Two qubits, and two modes with longitudinal and transverse coupling

With Pauli matrices X, Y, Z and untruncated oscillators a and b, in units of a's quantum,
H = 1.5Z₁ + 3Z₂ + a†a + 2b†b + 0.5(Z₁ − Z₂)(a + a†) + 0.5X₁(b + b†).
Bound the ground energy E from below, by sums of squares and by constraints on the ground state's moments.

Bounds are rounded outwards (lower ones down, upper ones up). Gaps and percentages come from the printed numbers, unless stated otherwise.

H is real and commutes with Z₂ and Z₁(−1)^(b†b). A Ritz state with up to 6 quanta gives E ≤ −4.55272498, which is S ≈ 0.0527 below the uncoupled level at −4.500. Dropping the squares A†A with A = 0.5(Z₁ − Z₂) + a and 2A†A with A = 0.25X₁ + b leaves −0.625 + 1.5Z₁ + 3Z₂ + 0.5Z₁Z₂, so E ≥ −4.6250, a gap of 1.4 S.

Any other squares A†A may be dropped too, if what remains acts on the qubits alone. Letting A combine a, a†, b, b† and qubit operators of the same symmetry gives −4.5646, closing 84% of that gap. Further terms in A, the best pair first, with the runners-up in brackets:
iY₁b and iY₁b†: −4.5551, 97% closed (in their place, the pair with iY₁Z₂b would reach about −4.5551 and that with iY₁a −4.5551).
Z₁a and Z₁a†: −4.55345, 99% closed (in their place, the pair with Z₁Z₂a would reach about −4.55345 and that with X₁b −4.55399).
X₁b and X₁b†: −4.552795, 99.9% closed (in their place, the pair with X₁Z₂b would reach about −4.552795 and that with Z₁Z₂a −4.553442).

Pruned and rounded, such a certificate is H = R + Σ Qᵢⱼvᵢ†vⱼ, with Q positive semidefinite and given by its lower triangle:
v = (1, Z₁, Z₂, Z₁Z₂, a, a†, Z₁a, X₁b, iY₁b, iY₁b†),
Q = [0.59; 0.27, 0.85; 0.304, −0.219, 0.757; −0.022, 0.319, 0.239, 0.575; 0.062, 0.354, −0.361, −0.062, 0.605; 0.004, 0.017, −0.005, 0, 0, 0.003; 0.129, −0.066, 0.062, −0.134, 0, 0, 0.392; 0.01, −0.004, 0.005, −0.009, 0, 0, 0.028, 0.003; 0.058, 0.4, −0.077, 0.045, −0.027, 0.071, 0, 0, 1.968; 0.054, 0.09, −0.086, −0.05, 0.071, 0.001, 0, 0, 0, 0.029].
Expanding reproduces H's terms with oscillators, for example:
Z₁a: 0.129 + 0.354 + 0.017 = 0.5
Z₂a: −0.361 − 0.005 − 0.134 = −0.5
X₁b: 0.01 + 0.4 + 0.09 = 0.5
a†a: 0.605 + 0.003 + 0.392 = 1
b†b: 0.003 + 1.968 + 0.029 = 2
a: 0.062 + 0.004 − 0.066 = 0
iY₁b: 0.058 − 0.054 − 0.004 = 0
Z₁Z₂a: 0.062 − 0.062 = 0
X₁Z₂b: 0.005 + 0.045 − 0.05 = 0
iY₁Z₂b: −0.077 + 0.086 − 0.009 = 0
What remains is R = −2.804 + 0.482Z₁ + 1.754Z₂ + 0.482Z₁Z₂, whose lowest eigenvalue gives E ≥ −4.558. This short version closes 93% of the first gap.

Allowing every A that is linear in the oscillators is the same as minimizing ⟨H⟩ over moments of degree 2 with all ⟨A†A⟩ ≥ 0, and gives −4.552795. An eigenstate also has ⟨[H, O]⟩ = 0, which that optimum violates. Of the most violated cases, these four gain most, with shares from unrounded bounds:
[H, Z₁Z₂a] = 0.5(Z₁ − Z₂) − Z₁Z₂a − i(Y₁Z₂ab + Y₁Z₂b†a) has the mean −4.6e-4. Imposed alone, it closes under 1% of what is left.
[H, Z₁a] = −0.5 + 0.5Z₁Z₂ − Z₁a − i(Y₁ab + Y₁b†a) has the mean 4.6e-4. Imposed alone, it closes under 1% of what is left.
[H, X₁b] = −0.5 − 2X₁b + 3iY₁b + i(Y₁ab + Y₁a†b) has the mean 4.9e-4. Imposed alone, it closes under 1% of what is left.
[H, X₁Z₂b] = −0.5Z₂ − 2X₁Z₂b + 3iY₁Z₂b + i(Y₁Z₂ab + Y₁Z₂a†b) has the mean −4.9e-4. Imposed alone, it closes under 1% of what is left.
A ground state has ⟨O†[H, O]⟩ ≥ 0 as well, since O cannot lower its energy. The cases that limit the fourth moments are
O = a²: ⟨Z₁a†²a − Z₂a†²a + 2a†²a²⟩ ≤ 0.
O = ab: ⟨0.5(X₁a†b†a + Z₁a†b†b − Z₂a†b†b) + 3a†b†ab⟩ ≤ 0.
O = b²: ⟨X₁b†²b + 4b†²b²⟩ ≤ 0.

In the table O runs over the products whose commutator fits the degree, and ⟨Oᵢ†[H, Oⱼ]⟩ is a positive matrix. A row keeps the bound from a subset of its constraints if that came out higher.
constraints | moments | lower bound | gap/S | time
degree 2: squares | 35 | −4.552795 | 0.0013 | 20 ms
and [H, O] | 35 | −4.552790 | 0.0012 | 20 ms
and O†[H, O] | 35 | −4.552790 | 0.0012 | 40 ms
degree 4: squares alone | 151 | −4.552794 | 0.0013 | 0.1 s
and O†[H, O] for O = a², ab, b² | 151 | −4.55272587 | 1.7e-5 | 0.1 s
and [H, O] | 151 | −4.55272549 | 9.7e-6 | 0.1 s
and O†[H, O] | 151 | −4.55272506* | 1.5e-6 | 0.2 s
*Proved, but the solver was too inaccurate to tell whether these constraints give more.
Squares of degree 4 alone gain nothing beyond numerical accuracy, as their quartic terms cannot cancel. The solver's residuals are bounded with the ground state's ‖aᵏψ‖ ≤ 1 and ‖bᵏψ‖ ≤ 0.25ᵏ, which follow from taking those powers for O. Maximizing ⟨H⟩ under the last row's constraints gives E ≤ −4.5527249 with no trial state.

With ⟨H⟩ held below the Ritz bound, the sixth row encloses these moments of the equal mixture of ground states:
moment | first row's optimum (uncertified) | proved
⟨Z₁⟩ | −0.977 | [−0.9773, −0.9772]
⟨Z₂⟩ | −1.000 | [−1.0000, −0.9999]
⟨Z₁a⟩ | 0.007 | [0.0070, 0.0071]
⟨Z₂a⟩ | 0.011 | [0.0113, 0.0114]
⟨X₁b⟩ | −0.107 | [−0.1074, −0.1072]
⟨a²⟩ | 0.002 | [0.0021, 0.0022]
⟨a†a⟩ | 0.001 | [0.0005, 0.0006]
⟨b†b⟩ | 0.012 | [0.0121, 0.0122]